Using the spin of an open shell in a 2-RDM bound: 6 electrons in 7 orbitals of MgSe at 3.65 Å

MgSe, with its nuclei 3.65 Å apart along z. We keep 6 electrons in 7 localized ROHF/def2-TZVP orbitals of the triplet, and freeze the other 40. Filled in the mean field: 1 = s(Mg), 2 = px(Se). Half filled: 3 = py(Se), 4 = pz(Se). Empty: 5 = py(Mg), 6 = px(Mg), 7 = pz(Mg).

H = Σ h_pq E_pq + ½ Σ (pq|rs)(E_pq E_rs − δ_qr E_ps), where E_pq = a_p†a_q + b_p†b_q, and a and b annihilate up and down electrons. Our bounds are for this finite model, defined by these rounded integrals, with h_pq = h_qp, (pq|rs) = (qp|rs) = (rs|pq) and all others zero. Repulsion integrals under 2 were replaced by their mean field. All energies are in millihartree.
h11 = −1166, h22 = −1797, h33 = −1814, h44 = −1765, h55 = −919, h66 = −920, h77 = −988, h14 = 214, h17 = −116, h26 = 37, h35 = 27, h47 = −100
(11|11) = 270, (11|22) = 155, (11|33) = 155, (11|44) = 174, (11|55) = 250, (11|66) = 250, (11|77) = 253, (22|22) = 417, (22|33) = 376, (22|44) = 358, (22|55) = 132, (22|66) = 134, (22|77) = 155, (33|33) = 433, (33|44) = 365, (33|55) = 134, (33|66) = 132, (33|77) = 155, (44|44) = 394, (44|55) = 147, (44|66) = 147, (44|77) = 172, (55|55) = 257, (55|66) = 227, (55|77) = 228, (66|66) = 256, (66|77) = 228, (77|77) = 255
(12|12) = 2, (13|13) = 2, (14|14) = 27, (15|15) = 53, (16|16) = 52, (17|17) = 52, (23|23) = 24, (24|24) = 22, (26|26) = 2, (27|27) = 2, (34|34) = 24, (37|37) = 2, (45|45) = 5, (46|46) = 5, (47|47) = 13, (56|56) = 15, (57|57) = 15, (67|67) = 15
(11|14) = 23, (11|17) = 11, (11|26) = 4, (11|35) = 3, (11|47) = −12, (22|14) = −59, (22|17) = 25, (22|26) = −17, (22|35) = −11, (22|47) = 39, (33|14) = −61, (33|17) = 25, (33|26) = −14, (33|35) = −14, (33|47) = 40, (44|14) = −64, (44|17) = 24, (44|26) = −12, (44|35) = −10, (44|47) = 41, (55|14) = 28, (55|17) = 6, (55|26) = 4, (55|35) = 4, (55|47) = −13, (66|14) = 27, (66|17) = 6, (66|26) = 5, (66|35) = 3, (66|47) = −13, (77|14) = 18, (77|17) = 4, (77|26) = 4, (77|35) = 3, (77|47) = −14
(12|16) = 3, (12|24) = −6, (12|67) = 2, (13|15) = 3, (13|34) = −6, (14|17) = −13, (14|26) = 4, (14|35) = 3, (14|47) = −15, (15|34) = −2, (15|37) = 2, (15|45) = 15, (15|57) = 2, (16|24) = −2, (16|27) = 2, (16|46) = 15, (16|67) = 2, (17|47) = 11, (23|36) = −2, (24|27) = 3, (24|67) = −2, (26|47) = −3, (34|37) = 3, (34|57) = −2, (35|47) = −2

How cheaply can we narrow the window on the energy E of the lowest triplet, and how much comes from its spin alone? The variational 2-RDM (two-electron reduced density matrix) lower bound, or bootstrap, is a semidefinite program. Its unknowns are the one- and two-body moments (expectation values), and it minimizes ⟨H⟩ under conditions that the true state meets. The moments that it finds, the minimizer, need not be those of any state. They can be taken real, and averaged over spin rotations and the changes of orbitals' signs that leave H unchanged. For an open shell, averaging over rotations makes the program smaller but the bound weaker. We start with the sum rules ⟨N⟩ = 6, ⟨E_pq N⟩ = 6⟨E_pq⟩ and ⟨S²⟩ = 2, and with ⟨O†O⟩ ≥ 0 for every O that removes two electrons (the P condition), adds two (Q) or moves one (G). Our plan from the start is to take the state with Sz = S in place of the average over rotations. In the first step we compare that with some cheap conditions, and then we set a target for the gap. At each later step we try further conditions, going on to larger ones, up to a limit, if none gains much. We shortlist them by their results, and from that list keep the cheapest that meets the target, or else the cheapest that gains at least half as much as the best.

For orbital 1, say, α1 = a1†a1, β1 = b1†b1, α1′ = 1 − α1, n1 = E11, m1 = 2 − n1, q1 = n1 − 1, S1 is its spin, and s1 and d1 project on single and double occupation. A configuration lists the number of electrons in each orbital. The upper bound comes from a trial state, here the lowest triplet eigenvector, at −5838.642. Its main configurations, with their weights rounded down, are 2211000 91.2%, 0211200 2.0%, 0211020 1.9%, 0211002 1.8%, 1211001 1.5%, 0212001 0.23%. Numbers are computed in floating point unless they are called proved. Proved bounds are rounded outwards. Unproved energies and gains can be off by 1 in their last digit, as we round them so that they add up. Working uses the printed numbers, an expectation value given without working uses the unrounded moments, and a 0 may be a small number rounded.

Step 1. P, Q and G give −5843.398, which leaves a gap of 4.756. We show a few of the moments, rounded, in units of 10⁻⁴. We mostly pick ones that differ a lot from the trial state's, or that a test below depends on.
moment | meaning | trial state | minimizer
m2 | holes in px(Se) | 24 | 1103
s4 | pz(Se) singly occupied | 9874 | 8903
m1q4 | holes in s(Mg) times excess electrons in pz(Se) | 23 | 793
S1·S3 | spin correlation of s(Mg) and py(Se) | 32 | 336
S1·S4 | spin correlation of s(Mg) and pz(Se) | −83 | −576
S2·S3 | spin correlation of px(Se) and py(Se) | 4 | 149
E41 | an electron from s(Mg) to pz(Se) | −600 | −1296
Against the trial state, the minimizer changes the terms of H that move no electrons by +12.68. Among the others, it saves most on moving an electron from s(Mg) to pz(Se) (−8.84), then an electron from pz(Se) to pz(Mg) (−3.43).

In this step we search separately for inequalities that involve the total spin, and reserve up to two numbered tests for them, even if other kinds of test promise more. To find the other numbered tests, we scan thousands of simple inequalities at the minimizer, and pick a few that it breaks, favouring short ones with a large estimated gain. For contrast, we sometimes add one that it meets.

(1) While py(Se) holds one electron, the other orbitals have spin ½ or 3/2, to make 1 in all. Then S3·S = ½(S² + S3² − (S − S3)²) is 1 or −½. So S3·S ≤ s3.
⟨S3·S⟩ = ⟨¾ s3 + S1·S3 + S2·S3 + S3·S4 + S3·S5 + S3·S6 + S3·S7⟩ = ¾(9532) + 336 + 149 + 2186 + (−1) + 18 + 9 = 9846
⟨s3 − S3·S⟩ = 9532 − 9846 = −314, which is impossible. The trial state gives 6.8.

(2) Let T = S1 + S4, the spin of s(Mg) and pz(Se), and R = S − T. They must couple to spin 1, so T·S = ½(S² + T² − R²) is 0 if T² = 0, and otherwise has these ranges: T² = ¾, −½ to 1; T² = 2, −1 to 2. So 4 T² − 3 T·S ≥ 0.
⟨T²⟩ = ⟨¾ s1 + ¾ s4 + 2 S1·S4⟩ = ¾(641) + ¾(8903) + 2(−576) = 6006
⟨T·R⟩ = ⟨S1·S2 + S1·S3 + S1·S5 + S1·S6 + S1·S7 + S2·S4 + S3·S4 + S4·S5 + S4·S6 + S4·S7⟩ = 248 + 336 + 5 + (−1) + 36 + 66 + 2186 + 21 + 25 + (−209) = 2713
With T·S = T² + T·R, ⟨4 T² − 3 T·S⟩ = ⟨T² − 3 T·R⟩ = 6006 − 3(2713) = −2133, which is impossible. The trial state gives 109.

(3) X = α4 + β5 + β6 + α7 − α1′ takes integer values, so X(X − 1) ≥ 0.
⟨½X(X − 1)⟩ = ⟨α1′ − α1′α4 − α1′β5 − α1′β6 − α1′α7 + α4β5 + α4β6 + α4α7 + β5β6 + β5α7 + β6α7⟩ = 1017 − 899 − 257 − 258 − 307 + 197 + 200 + 73 + 1 + 7 + 13 = −213, which is impossible. The trial state gives 9.

Erdahl's T1 condition is ⟨O†O + OO†⟩ ≥ 0 for any sum O of products of three annihilators. The three-body terms cancel. T2 is like T1, but for products of a creator followed by two annihilators. Braces limit O to some orbitals. Three sets in braces give the orbitals for each of O's three factors. Doublet or quartet limits O to that spin. We can ask that a few orbitals have a positive reduced density matrix, with only the electron numbers and spins that the other orbitals can complete. Its higher moments are new unknowns, shared with any other condition on those orbitals.
A condition's cost is its number of Lagrange multipliers: one for an equation or inequality, and r(r + 1)/2 for each spin block with r rows, which makes 3724 for P, Q and G. Its least eigenvalue is that of its matrix at the current minimizer, in the moments' units, with a row for each distinct product of operators. Its gain is the rise in the bound when we add it and solve again. A density matrix has a row for each allowed state. Higher moments are chosen to make the least eigenvalue as large as possible, even where kept conditions share them.
Instead of averaging over rotations, we can take the member |ψ⟩ of the multiplet with Sz = S. Its up and down moments are then separate unknowns, the sum rules say that N↑ − 4, N↓ − 2 and S₊ = Σ a_p†b_p annihilate it, and each block has one change in Sz instead of one spin.
To search for good orbitals for a type of condition, we estimate the gains of many choices, solve with up to three of the most promising, and list the best. Other candidates may just take the orbitals of a numbered test. In all we solve with 13 conditions, and list 9.
condition | cost | least eigenvalue | gain
(2) alone | 1 | – | 0.421
(3) alone | 1 | – | 0.455
(1) alone | 1 | – | 0.115
(1) for every choice of orbitals | 7 | – | 0.438
quartet T1 | 630 | −119 | 0.140
T2 on {1,5,7}†{4,7}{1,4,5} | 681 | −156 | 0.664
T1 on {1,4,5,6,7} | 875 | −138 | 0.744
density matrix of {1,4,6,7} | 878 | −3.7 | 1.468
P, Q and G for Sz = S | 10675 | – | 4.276
Taking Sz = S gains most in this table, but we put a low cap on the others' cost. Adding all of T1 instead would gain 1.365 at a cost of 6958. As planned, we take Sz = S from now on, and the gap falls to 0.480. We set a target of 0.07.

Step 2. The unit is now 10⁻⁵.
moment | meaning | trial state | minimizer
m2 | holes in px(Se) | 238 | 2096
m2q3 | holes in px(Se) times excess electrons in py(Se) | 2 | 519
α2 − β2 | spin density of px(Se) | 69 | 1844
α4 − β4 | spin density of pz(Se) | 96888 | 95658
E41 | an electron from s(Mg) to pz(Se) | −6003 | −6664

The negative eigenvalues of the whole T1 matrix, over spin orbitals, add up to −1950 in those units, with most weight on products of the orbitals 116 (7%), 244 (7%), 113 (6%) and 133 (6%). Those of T2 add up to −29064, led by 6†13 (3%), 1†26 (3%), 6†16 (2%) and 6†26 (2%).

(4) X = m2 − q3, or 3 less the electrons in px(Se) and py(Se), takes integer values, so X² ≥ X.
⟨X⟩ = ⟨m2 − q3⟩ = 2096 − 363 = 1733
⟨X²⟩ = ⟨1 + 3 α2′ + 3 β2′ − α3 − β3 + 2 α2′β2′ − 2 α2′α3 − 2 β2′α3 − 2 α2′β3 − 2 β2′β3 + 2 α3β3⟩ = 100000 + 3(126) + 3(1970) − 99760 − 603 + 2(53) − 2(126) − 2(1846) − 2(57) − 2(586) + 2(382) = 1565
⟨½X(X − 1)⟩ = ½(1565) − ½(1733) = −84, which is impossible. The trial state gives 38.

(5) X = α3 + β3 − β2′ takes integer values, so X(X − 1) ≥ 0.
⟨½X(X − 1)⟩ = ⟨β2′ − β2′α3 − β2′β3 + α3β3⟩ = 1970 − 1846 − 586 + 382 = −80, which is impossible. The trial state gives 31. Mixing in 80/111 ≈ 72% of the trial state would repair it, so alone it can close at most that much of the gap.

(6) The spin of py(Se) can couple to px(Mg) only while that holds one electron, and S3·S6 is −¾ in a singlet and ¼ in a triplet. So S3·S6 ≥ −¾ s6.
⟨¾ s6 + S3·S6⟩ = ¾(368) + (−215) = 61, so it holds. The trial state gives 112.

T2′ extends T2 by letting each of its two squares add its own single annihilators, on any of the same orbitals, to O. Spin-resolved P, Q and G count only the part of O|ψ⟩ whose spin equals its Sz = M ≥ 0. With O′ = [S₊, O] and O″ = [S₊, O′], its squared norm is ⟨O†O⟩ − ⟨O′†O′⟩/(2M + 2) + ⟨O″†O″⟩/(2(2M + 2)(2M + 3)).
We solve with 17 conditions, and list 12. From a long list like this one we also drop some at random, but never the best of all.
condition | cost | least eigenvalue | gain
(5) alone | 1 | – | 0.011
(4) for every choice of orbitals | 21 | – | 0.011
density matrix of {2,3} | 26 | – | 0.012
(6) for every choice of orbitals | 42 | – | 0.000
T2 on {3,5} | 116 | −65 | 0.004
T2′ on {3,5} | 216 | −65 | 0.004
density matrix of {1,4,7} | 218 | – | 0.069
density matrices of all pairs | 546 | – | 0.020
T1 on {3,5}{2,4,5}{2,3,4,6} | 1572 | −110 | 0.030
spin-resolved P | 1687 | −105 | 0.024
spin-resolved Q | 1687 | −20 | 0.003
spin-resolved G | 7301 | −285 | 0.140
We keep spin-resolved G, and the gap falls to 0.340.

Step 3.
moment | meaning | trial state | minimizer
d5 | py(Mg) doubly occupied | 2317 | 2332
m2 | holes in px(Se) | 238 | 1751
m1n6 | holes in s(Mg) times electrons in px(Mg) | 8637 | 8903
α2 − β2 | spin density of px(Se) | 69 | 1490
α4 − β4 | spin density of pz(Se) | 96888 | 95960

The negative eigenvalues of T1 add up to −910, led by 244 (12%), 233 (8%), 335 (8%) and 133 (8%). Those of T2 add up to −16102, led by 6†13 (5%), 6†16 (3%), 1†11 (3%) and 1†26 (3%).

(7) This tests the amplitude for moving two electrons from px(Se) and py(Mg) to py(Se) and px(Mg) with the T2 operators u = b5†a5b6 and v = b3†b2a5, writing (u,v) for ⟨u†v + vu†⟩.
(u,u) = ⟨α5β5′β6 + α5′β5β6′⟩ = ⟨β5 − α5β5 + α5β6 − β5β6⟩ = 2335 − 2332 + 1 − 14 = −10, which is already impossible
(v,v) = ⟨β2β3′α5 + β2′β3α5′⟩ = ⟨α5 + β2′β3 − β2′α5 − β3α5⟩ = 2456 + 623 − 327 − 163 = 2589
(u,v) = ⟨−b3†b6†b5b2⟩ = 322
For O = 12u − v, (O,O) = 144(−10) + 2589 − 24(322) = −6579, which is impossible. The trial state gives 2082.

(8) X = α5 + β6 + α7 − α1′ takes integer values, so X(X − 1) ≥ 0.
⟨½X(X − 1)⟩ = ⟨α1′ − α1′α5 − α1′β6 − α1′α7 + α5β6 + α5α7 + β6α7⟩ = 6555 − 2137 − 2046 − 2495 + 1 + 22 + 57 = −43, which is impossible. The trial state gives 6.1.

We solve with 24 conditions, and list 12.
condition | cost | least eigenvalue | gain
(8) alone | 1 | – | 0.007
T2 on {3,5}†{5}{2,6} | 176 | −58 | 0.004
density matrix of {1,4,7} | 218 | – | 0.031
density matrices of {1,3,5}, {1,4,7}, {3,4,5} and {3,5,7} | 872 | – | 0.053
T2 on {1,4,7} | 1422 | −62 | 0.009
T1 on {2,3}{2,3,4}{2,5,6,7} | 1670 | −70 | 0.021
spin-resolved Q | 1687 | −4.2 | 0.002
spin-resolved P | 1687 | −62 | 0.015
T1 on {2,3,4,5,6} | 2660 | −71 | 0.022
T2 on {1,6,7}†{1,2,6,7}{1,4,6,7} | 10830 | −200 | 0.073
T2 on {1,4,6,7}†{1,2,6,7}{1,4,6,7} | 19196 | −227 | 0.115
all of T1 | 23016 | −174 | 0.077
We keep T2 on {1,6,7}†{1,2,6,7}{1,4,6,7}, and the gap falls to 0.267.

Step 4.
moment | meaning | trial state | minimizer
m2 | holes in px(Se) | 238 | 1392
α2 − β2 | spin density of px(Se) | 69 | 1155
α3 − β3 | spin density of py(Se) | 99853 | 99166
S3·S5 | spin correlation of py(Se) and py(Mg) | 0 | −47
E41 | an electron from s(Mg) to pz(Se) | −6003 | −6444
Against the trial state, the minimizer changes the terms of H that move no electrons by +0.663. Among the others, it saves most on moving an electron from s(Mg) to pz(Se) (−0.270), then an electron from px(Se) to px(Mg) (−0.149), then an electron from s(Mg) to pz(Mg) (−0.133).

The negative eigenvalues of T1 add up to −489, led by 335 (15%), 233 (15%), 234 (11%) and 244 (10%). Those of T2 add up to −9010, led by 6†13 (4%), 6†16 (3%), 1†11 (3%) and 5†15 (3%).

(9) This tests a diagonal element of T2 on py(Se) and py(Mg), with u = a5†b3b5.
(u,u) = ⟨β3α5′β5 + β3′α5β5′⟩ = ⟨α5 − β3α5 + β3β5 − α5β5⟩ = 2450 − 176 + 11 − 2328 = −43, which is impossible. The trial state gives 46. So alone it can close at most 43/89 ≈ 48% of the gap.

(10) W = S3·S5 − 3 S2·S5 vanishes unless py(Mg) has an unpaired electron. If only orbital 3 has one too, W ≥ −¾, and if only 2 has, W ≥ −¾. If both have, W is −½ in the quartet and ½ ± ½√13 in the doublets. So, rounding down, W ≥ −(11/8) s5.
⟨(11/8) s5 + S3·S5 − 3 S2·S5⟩ = (11/8)(126) + (−47) − 3(29) ≈ 39, so it holds. The trial state gives 108.

We solve with 13 conditions, and list 12.
condition | cost | least eigenvalue | gain
(10) alone | 1 | – | 0.000
(9) alone | 1 | – | 0.002
T2 on {3,5} | 116 | −57 | 0.005
density matrix of {3,5,7} | 218 | – | 0.012
density matrices of all pairs | 546 | – | 0.010
spin-resolved P | 1687 | −39 | 0.008
spin-resolved Q | 1687 | −2.2 | 0.001
T2 on {1,3,4,5} | 8432 | −79 | 0.023
T2′ on {1,3,4,5} | 9912 | −101 | 0.031
all of T1 | 23016 | −87 | 0.053
T2 on {1,2,4,6,7} | 33350 | −185 | 0.081
T2 on {1,2,5,6,7}†{1,2,5,6,7}{1,2,4,5,6,7} | 68450 | −254 | 0.080
We keep all of T1, and the gap falls to 0.214.

Step 5.
moment | meaning | trial state | minimizer
m2 | holes in px(Se) | 238 | 1293
q3 | excess electrons in py(Se) | −15 | 499
α2 − β2 | spin density of px(Se) | 69 | 1058
α3 − β3 | spin density of py(Se) | 99853 | 99224
E41 | an electron from s(Mg) to pz(Se) | −6003 | −6268

The negative eigenvalues of T2 add up to −6482, led by 6†13 (4%), 1†11 (4%), 6†16 (4%) and 5†15 (3%).

condition | cost | least eigenvalue | gain
density matrices of all pairs | 546 | – | 0.002
spin-resolved Q | 1687 | −1.0 | 0.001
spin-resolved P | 1687 | −12 | 0.004
T2 on {1,4,5,7}†{1,3,5,7}{3,4,5,7} | 19196 | −62 | 0.030
T2 on {1,3,4,5,7} | 33350 | −104 | 0.049
T2′ on {1,3,4,5,7} | 36960 | −133 | 0.056
We keep T2 on {1,4,5,7}†{1,3,5,7}{3,4,5,7}, and the gap falls to 0.184.

Step 6.
moment | meaning | trial state | minimizer
m2 | holes in px(Se) | 238 | 1073
q3 | excess electrons in py(Se) | −15 | 412
α2 − β2 | spin density of px(Se) | 69 | 845
α3 − β3 | spin density of py(Se) | 99853 | 99337
E41 | an electron from s(Mg) to pz(Se) | −6003 | −6245

The negative eigenvalues of T2 add up to −3978, led by 6†16 (5%), 6†13 (4%), 1†11 (4%) and 6†26 (4%).

We solve with 5 conditions, and list 4.
condition | cost | least eigenvalue | gain
density matrix of {1,4,7} | 218 | – | 0.009
spin-resolved Q | 1687 | −0.53 | 0.001
spin-resolved P | 1687 | −9.8 | 0.002
T2 on {1,2,4,6,7} | 33350 | −136 | 0.057
We keep T2 on {1,2,4,6,7}, and the gap falls to 0.127.

We stop here, at our limit of six steps.

The bound falls short of the target. All three spin-resolved conditions, in place of our additions, would leave 0.323. Leaving out each addition in turn would lose 0.015, 0.000, 0.029, 0.018 and 0.057. For comparison, P, Q and G for Sz = S would leave 0.346 with all of T1 at a cost of 23016, or 0.008 with all of T2′ at a cost of 276276.

For the conditions that we kept, the Lagrange multipliers write H as a constant plus terms with nonnegative expectation values (a sum-of-squares certificate, too long to print). Rounding them and the trial state, checking in exact arithmetic and rounding the result outwards proves −5838.770 ≤ E ≤ −5838.642.
Evaluating the certificate in the trial state shows where the remaining gap is, rounded so as to add up: 0.005 in P, 0.009 in Q, 0.006 in G, 0.055 in spin-resolved G, 0.010 in all of T1, 0.010 in T2 on {1,4,5,7}†{1,3,5,7}{3,4,5,7} and 0.032 in T2 on {1,2,4,6,7}. The other condition has under 0.001.